Contact forces on a line: energy bounds for ABC with masses 3 : 2 : 1

Particles on a continuous line, at zero total momentum, have H = Σpᵢ²/2mᵢ − Σgᵢⱼ δ(xᵢ − xⱼ), with ħ = 1, masses m_A = 3, m_B = 2 and m_C = 1, and couplings g_AC = 1, g_BC = 2 and g_AB = 1, 2 or 5. Bound the bottom E of the spectrum of ABC, and test its stability.

Bounds given as decimals are rounded outwards (lower ones down, upper ones up), and decimal values of ε down. Percentages come from the printed numbers.

Pairs. If the kinetic energy is shared out as Σaᵢⱼpᵢⱼ², with pᵢⱼ conjugate to xᵢ − xⱼ, each attractive pair contributes at least −g²/4a. With μ the reduced mass, the naive a = 1/(4μ) drops the pairs' overall motion, and Hall and Post's a = (mᵢ + mⱼ)/(2μΣm) does not. Their optimized version also mixes spectators' momenta into each pᵢⱼ (particles are numbered alphabetically). Percentages are gaps to the best upper bound, relative to its size.
For g_AB = 1, the attractive pairs AB, AC and BC get a = (5/24, 1/3, 3/8) and E ≥ −6/5 − 3/4 − 8/3 = −277/60 (54%), or a = (25/72, 4/9, 3/8) and E ≥ −18/25 − 9/16 − 8/3 ≥ −3.950 (32%). With p₁₂ = (p₁ − p₂)/2 − (1/12)p₃, p₁₃ = (p₁ − p₃)/2 + (1/16)p₂ and p₂₃ = (p₂ − p₃)/2 + (1/7)p₁, the shares can be a = (0.27815, 0.32444, 0.59905), rounded down, and E ≥ −3.339 (11%).
For g_AB = 2, the attractive pairs AB, AC and BC get a = (5/24, 1/3, 3/8) and E ≥ −24/5 − 3/4 − 8/3 = −493/60 (61%), or a = (25/72, 4/9, 3/8) and E ≥ −72/25 − 9/16 − 8/3 ≥ −6.110 (19%). With p₁₂ = (p₁ − p₂)/2 − (1/40)p₃, p₁₃ = (p₁ − p₃)/2 + (10/41)p₂ and p₂₃ = (p₂ − p₃)/2 + (21/80)p₁, the shares can be a = (0.37009, 0.26119, 0.52195), rounded down, and E ≥ −5.576 (9.0%).
For g_AB = 5, the attractive pairs AB, AC and BC get a = (5/24, 1/3, 3/8) and E ≥ −30 − 3/4 − 8/3 = −401/12 (84%), or a = (25/72, 4/9, 3/8) and E ≥ −18 − 9/16 − 8/3 = −1019/48 (17%). With p₁₂ = (p₁ − p₂)/2 + (1/18)p₃, p₁₃ = (p₁ − p₃)/2 + (53/122)p₂ and p₂₃ = (p₂ − p₃)/2 + (13/31)p₁, the shares can be a = (0.4129, 0.2248, 0.4262), rounded down, and E ≥ −18.60 (2.5%).

Orderings. Cut space into the orderings of the particles, and split each contact's g into shares y and y′ for the two orderings that meet there. In one ordering, give the particles numbers u that step up by y from left to right. Completing the squares |∂ᵢΨ + 2mᵢuᵢΨ|², with Σmu shifted to 0, absorbs those shares and leaves the energy ε = −2[Σmu² − (Σmu)²/Σm], so E ≥ min ε. One choice is y = g/2. Another is Barta's, 2mᵢuᵢ = −∂ᵢ ln ψ for ψ = exp(−Σκᵢⱼ|xᵢ − xⱼ|) with κ = μg, and then ε is ψ's local energy. Mirror images are counted together.
For g_AB = 1, κ = 6/5 (AB), 3/4 (AC) and 4/3 (BC).
ordering | ε for y = g/2 | 2mu from ψ | its ε
ABC | −41/12 | −39/20, −2/15, 25/12 | −2.809
ACB | −65/12 | −39/20, −7/12, 38/15 | −2.409
BAC | −17/12 | −38/15, 9/20, 25/12 | −3.809
Halving is limited by ACB, where u = (0, 1/2, 3/2) and E ≥ −2[19/4 − (7/2)²/6] = −65/12 (81%). Barta's choice is limited by BAC, and gives E ≥ −3.809 (27%).
For g_AB = 2, κ = 12/5 (AB), 3/4 (AC) and 4/3 (BC).
ordering | ε for y = g/2 | 2mu from ψ | its ε
ABC | −20/3 | −63/20, 16/15, 25/12 | −4.109
ACB | −65/12 | −63/20, −7/12, 56/15 | −5.309
BAC | −15/4 | −56/15, 33/20, 25/12 | −6.109
Halving is limited by ABC, where u = (0, 1, 2) and E ≥ −2[6 − 4²/6] = −20/3 (30%). Barta's choice is limited by BAC, and gives E ≥ −6.109 (19%).
For g_AB = 5, κ = 6 (AB), 3/4 (AC) and 4/3 (BC).
ordering | ε for y = g/2 | 2mu from ψ | its ε
ABC | −305/12 | −27/4, 14/3, 25/12 | −365/24
ACB | −65/12 | −27/4, −7/12, 22/3 | −509/24
BAC | −75/4 | −22/3, 21/4, 25/12 | −485/24
Halving is limited by ABC, where u = (0, 5/2, 7/2) and E ≥ −2[99/4 − (17/2)²/6] = −305/12 (40%). Barta's choice is limited by ACB, and gives E ≥ −509/24 (17%).

Best shares. Maximizing min ε, with y + y′ ≥ g at each contact, is a convex problem, whose solution is rounded here. The last column compares its multipliers with the orderings' probabilities in the best one-term trial state, each rounded so that they add up to 1. For g_AB = 1:
ordering | y | ε | probability
ABC | 0.365, 1.052 | −3.013 | 0.370 / 0.388
ACB | 0.146, 0.948 | −3.015 | 0.278 / 0.299
BAC | 0.635, 0.854 | −3.014 | 0.352 / 0.313
So E ≥ −3.015, and with six decimals in y, E ≥ −3.014 (0.50%, 0.05 s).
For g_AB = 2:
ordering | y | ε | probability
ABC | 0.899, 0.843 | −5.125 | 0.375 / 0.400
ACB | 0.285, 1.157 | −5.133 | 0.236 / 0.233
BAC | 1.101, 0.715 | −5.135 | 0.389 / 0.367
So E ≥ −5.135, and with six decimals in y, E ≥ −5.131 (0.33%, 0.01 s).
For g_AB = 5:
ordering | y | ε | probability
ABC | 2.46, 0.01 | −18.21 | 0.412 / 0.436
ACB | 0.74, 1.99 | −18.10 | 0.150 / 0.135
BAC | 2.54, 0.26 | −18.20 | 0.438 / 0.429
So E ≥ −18.21, and with six decimals in y, E ≥ −18.185 (0.22%, 0.01 s).

Upper bounds. The state exp(−Σ c × gap between neighbours) is continuous if each rate c depends only on the two groups that the gap separates, and an ordering then has weight Π1/c, as does its mirror image.
For g_AB = 1, ψ has c = 39/20 (A|BC), 38/15 (B|AC) and 25/12 (C|AB), and the weighted mean of its unrounded ε gives E ≤ −2.978. Rates (2.1, 2.6, 2) give −2.989, and a sum of six such terms gives −2.999 (0.8 s).
For g_AB = 2, ψ has c = 63/20 (A|BC), 56/15 (B|AC) and 25/12 (C|AB), and the weighted mean of its unrounded ε gives E ≤ −5.089. Rates (3.3, 3.6, 2.1) give −5.104, and a sum of six such terms gives −5.114 (0.6 s).
For g_AB = 5, ψ has c = 27/4 (A|BC), 22/3 (B|AC) and 25/12 (C|AB), and the weighted mean of its ε gives E ≤ −18.06. Rates (7, 7.1, 2.2) give −18.119, and a sum of six such terms gives −18.145 (1.1 s).

Result. The same method bounds the fragments, whose energies are the break-up thresholds. For g_AB = 1, −3.014 ≤ E ≤ −2.999. The thresholds obey E(BC) ≥ −4/3, E(AB) ≥ −3/5 and E(AC) ≥ −3/8, so ABC is stable by at least 1.6. For g_AB = 2, −5.131 ≤ E ≤ −5.114. The thresholds obey E(AB) ≥ −12/5, E(BC) ≥ −4/3 and E(AC) ≥ −3/8, so ABC is stable by at least 2.7. For g_AB = 5, −18.185 ≤ E ≤ −18.145. The thresholds obey E(AB) ≥ −15, E(BC) ≥ −4/3 and E(AC) ≥ −3/8, so ABC is stable by at least 3.1.